Band bottom of a rectangular array of quantum dots with plane group p2mg

A particle in the infinite continuum has H = −∇²/(4π²) + V. The cell is spanned by perpendicular vectors of lengths 1 and 0.8. With centres in fractional coordinates, V = −10 in discs of radius 0.18 centred at (1/4, 0.1) and (3/4, 0.9); and V = 0 elsewhere. Bound its least energy E₀.

Bounds are rounded outwards (lower ones down, upper ones up), and each term in a sum's upper bound is rounded up. Percentage widths come from the printed numbers.

The discs fill f = 2×π×0.18²/0.8 ≈ 0.25447 of the cell. So ⟨V⟩ ≈ −2.5447, its variance is σ² ≈ 18.97, and −10 ≤ E₀ ≤ −2.54. Wave vectors are listed in the reciprocal basis, so exp(2πi G·r) is periodic for integers G = (h, j), and |G|² = h² + 1.5625j². The ground state is periodic, and every wave but the constant has kinetic energy t = |G|² ≥ 1. Temple's bound fails, since 1 − 10 doesn't exceed ⟨V⟩. Capping all those t at 1 lowers H to 1 + V minus the projector on the constant. So E is a lower bound if 1 + V − E is positive, with harmonic mean at least 1. At E = −9.28 that mean is 1/(0.25447/0.28 + 0.74553/10.28) ≈ 1.019.

The Fourier coefficients are V(G) = V f F S, where F = 2J₁(x)/x at x = 2π|G| × radius, and S is the mean of exp(−2πi G·r) over the centres. Let w sum |V(G)|² over a set of equivalent G, so that by Parseval the w total σ². Among the first shells, it vanishes for (1, 0) and (3, 0). Off the constant, H ≥ t − 10, so by the Schur complement any E below −9 with Σ w/(t − 10 − E) ≤ ⟨V⟩ − E is a lower bound. Try E = −9.75, with F and w calculated from unrounded values:

G | count | t | x | F | S | w | w/(t − 0.25) ≤
(0, 1) | 2 | 1.5625 | 1.41 | 0.770 | 0.809 | 5.027 | 3.831
(1, 1) | 4 | 2.5625 | 1.81 | 0.643 | −0.588 | 3.695 | 1.598
(2, 0) | 2 | 4 | 2.26 | 0.483 | −1 | 3.023 | 0.807
(2, 1) | 4 | 5.5625 | 2.67 | 0.338 | −0.809 | 1.942 | 0.366
(0, 2) | 2 | 6.25 | 2.83 | 0.283 | 0.309 | 0.0993 | 0.017
(1, 2) | 4 | 7.25 | 3.05 | 0.211 | −0.951 | 1.048 | 0.150

The remaining 4.14, or 22% of σ², has t ≥ 10.25 and adds at most 0.414. The total, 7.183, is under ⟨V⟩ − E ≥ 7.205, so E₀ ≥ −9.75, which is worse than −9.28.

In real space, cut out a disc of radius 0.262 around each dot, with a free (Neumann) wall, which can only lower the energy. These don't overlap, and H ≥ 0 between them. At E = −7.46 the radial solution J₀(qr) has q ≈ 10.014, no node, and u′/u ≈ −17.20 at r = 0.18. The outer solution, with decay rate 17.16 and no slope at the wall, has the lower value −17.33 there. Joined, they make a positive u with Hu ≥ Eu, so E₀ ≥ −7.46, which is better than −9.28.

Now keep all waves below t = Λ, and write [g] for a function's matrix in them. Schur's bound subtracts ([V²] − [V]²)/(Λ − 10 − E) from [V]. Capping the kinetic energy at Λ replaces [V] by [1/(Λ + V − E)]⁻¹ − Λ + E, since a positive g is at least [1/g]⁻¹. Either way, E is a lower bound if t plus that matrix has no eigenvalue below E.

waves | Λ | Ritz (upper) | Schur | capped | width/(⟨V⟩ − E₀) | time
1 | 1 | −2.54 | −11.20 | −9.28 | 141% | 3 ms
9 | 4 | −6.12 | −10.41 | −8.00 | 39% | 3 ms
23 | 10.25 | −7.22 | −7.91 | −7.53 | 6.5% | 3 ms
71 | 29 | −7.306 | −7.405 | −7.383 | 1.6% | 9 ms
199 | 80.6 | −7.331 | −7.349 | −7.348 | 0.35% | 53 ms
603 | 239 | −7.3355 | −7.3389 | −7.3388 | 0.069% | 0.6 s

So −7.3388 ≤ E₀ ≤ −7.3355. From 71 waves on, the width falls about as Λ^−1.5. The Ritz state has kinetic energy 1.9, and 93% of its weight in the discs, which fill 25%.

Second-order perturbation theory has Σw/t ≈ 3.217 + 1.442 + 0.756 + 0.349 + 0.016 + 0.145, plus at most 0.404. Its energy, in [−8.88, −8.46], is provably too low.

At other strengths:

V scaled by | ⟨V⟩ | capped, one wave | E₀ from 199 waves
−1 | 2.54 | 0.23 | [0.642, 0.647]
0.25 | −0.64 | −1.85 | [−1.090, −1.087]
1 | −2.54 | −9.28 | [−7.348, −7.331]
4 | −10.18 | −39.26 | [−36.585, −36.508]